A spin-4 Bose gas with collision energies 1, 2, 1, 0, 1: bounds for all particle numbers

N bosons of spin f = 4 share one spatial mode, so each has 9 states. With n_F the number of pairs of total spin F = 0, 2, 4, 6, 8,
H = n₀ + 2 n₂ + n₄ + n₈.
Bound the ground-state energy E_N for every N, and the energy per pair e = lim 2E_N/N².

After allowing for any numerical error, bounds are rounded outwards (lower ones down, upper ones up), and the certificate's constant and x_F terms down. Gaps and percentages come from the printed numbers.

The energy per pair is linear in the fractions x_F of pairs with each F, and any condensate bounds it from above. In one Zeeman state the x_F are squared Clebsch–Gordan coefficients, and the energies are about 1 for |4⟩, 0.5333 for |3⟩, 0.7455 for |2⟩, 1.004 for |1⟩ and 0.9423 for |0⟩. The lowest has x = (0, 0, 0, 7/15, 8/15) and the energy 8/15. Among all superpositions of two Zeeman states, the following have the two lowest interior minima. The state √p |4⟩ + √(1 − p) |1⟩ has p² + (232/231) (1 − p)² + (2/5) p(1 − p), which is at most 0.602 at p = 0.501. The state √p |4⟩ + √(1 − p) |0⟩ has p² + (653/693) (1 − p)² + (6/11) p(1 − p), which is 827/1331 ≤ 0.622 at p = 58/121. A search over all 9 amplitudes finds nothing below the best of these, so e ≤ 0.534, with x ≈ (0, 0, 0, 0.467, 0.533).

For k = 1, …, 8, the rank-k multipole's square, N + 2 Σ R_k(F) n_F with the 6j symbol R_k(F) = 9{4 4 F; 4 4 k}, isn't negative. So G_k = Σ R_k(F) x_F ≥ −1/(N − 1), which tends to 0. Minimizing over the x_F under such conditions bounds e from below. Start from e ≥ 0 at x₆ = 1, and each time impose the violated one that gains most. Bounds come from the unrounded minima.
1. G₂ = (1540 x₀ + 883 x₂ − 230 x₄ − 791 x₆ + 784 x₈)/1540 is −0.514 there. Imposing G₂ ≥ 0 gives e ≥ 0.339, at x₀ = 113/333 and x₆ = 220/333. In its place, G₃ (which was −0.15) would give 0.245.
2. G₇ = (−1430 x₀ + 364 x₂ + 560 x₄ + 76 x₆ + x₈)/1430 is −0.304 there. Imposing G₇ ≥ 0 gives e ≥ 0.489, at x₀ ≈ 0.027, x₆ ≈ 0.511 and x₈ ≈ 0.462. In its place, G₃ (which was −0.44) would give 0.485, G₁ (which was −0.31) would give 0.407 and G₅ (which was −0.061) would give 0.374.
All 8 now hold. As Σ x_F = 1,
x₀ + 2 x₂ + x₄ + x₈ ≥ 0.489 + 1.003 G₂ + 0.492 G₇ + 0.8106 x₂ + 0.4681 x₄,
so for every N, 0.489 N(N − 1) − 1.495 N ≤ 2E_N ≤ (8/15) N(N − 1). This certificate is rounded.

Unrounded, the best condensate has G₁ ≈ 0.45, G₂ ≈ 0.032, G₃ ≈ 0.064, G₄ ≈ 0.22, G₅ ≈ 0.21, G₆ ≈ 0.10, G₇ ≈ 0.025, G₈ ≈ 0.0026. With its energy rounded up to 0.534, the excess of 0.045 over 0.489 comes from the certificate's terms (multiplier times value in the unrounded state), led by 1.003·0.0318 for G₂ (71%) and 0.492·0.0252 for G₇ (28%). The other 1% is rounding.

Any q of the bosons have at least the q-particle ground energy, so that energy per pair also bounds e. It can be taken for the plain H, or after subtracting the best multiples of the G_k.
q | levels | e ≥, plain | e ≥, with G_k | gap | time
2 | 5 | 0.000 | 0.489 | 16% | <1 ms
3 | 13 | 0.266 | 0.495 | 14% | 60 ms
4 | 33 | 0.355 | 0.495 | 14% | 0.1 s
6 | 151 | 0.426 | 0.502 | 11% | 0.1 s
8 | 526 | 0.457 | 0.502 | 11% | 0.3 s
Gaps are shares of 37/45 − 0.534, the gain over the mean pair energy. So 0.502 ≤ e ≤ 0.534, with the lower bound from the row q = 6, whose own certificate isn't printed. With the energy capped at that upper bound, the linear program proves that the optimal condensate has x₀ ≤ 0.063 and a spin per boson, √(20 G₁), of 2.06 to 3.01.

At finite N, the bounds on E_N are:
N | ≥ (same certificate) | ≥ (linear program at this N) | ≤ (diagonalization) | ≤ (condensate)
6 | 2.8 | 3.7 | 6.5 | 8.0
8 | 7.7 | 8.8 | 12.9 | 15.0
9 | 10.8 | 12.1 | 16.9 | 19.2
12 | 23.3 | 24.9 | 32.1 | 35.2
16 | 46.7 | 48.8 | 59.8 | 64.0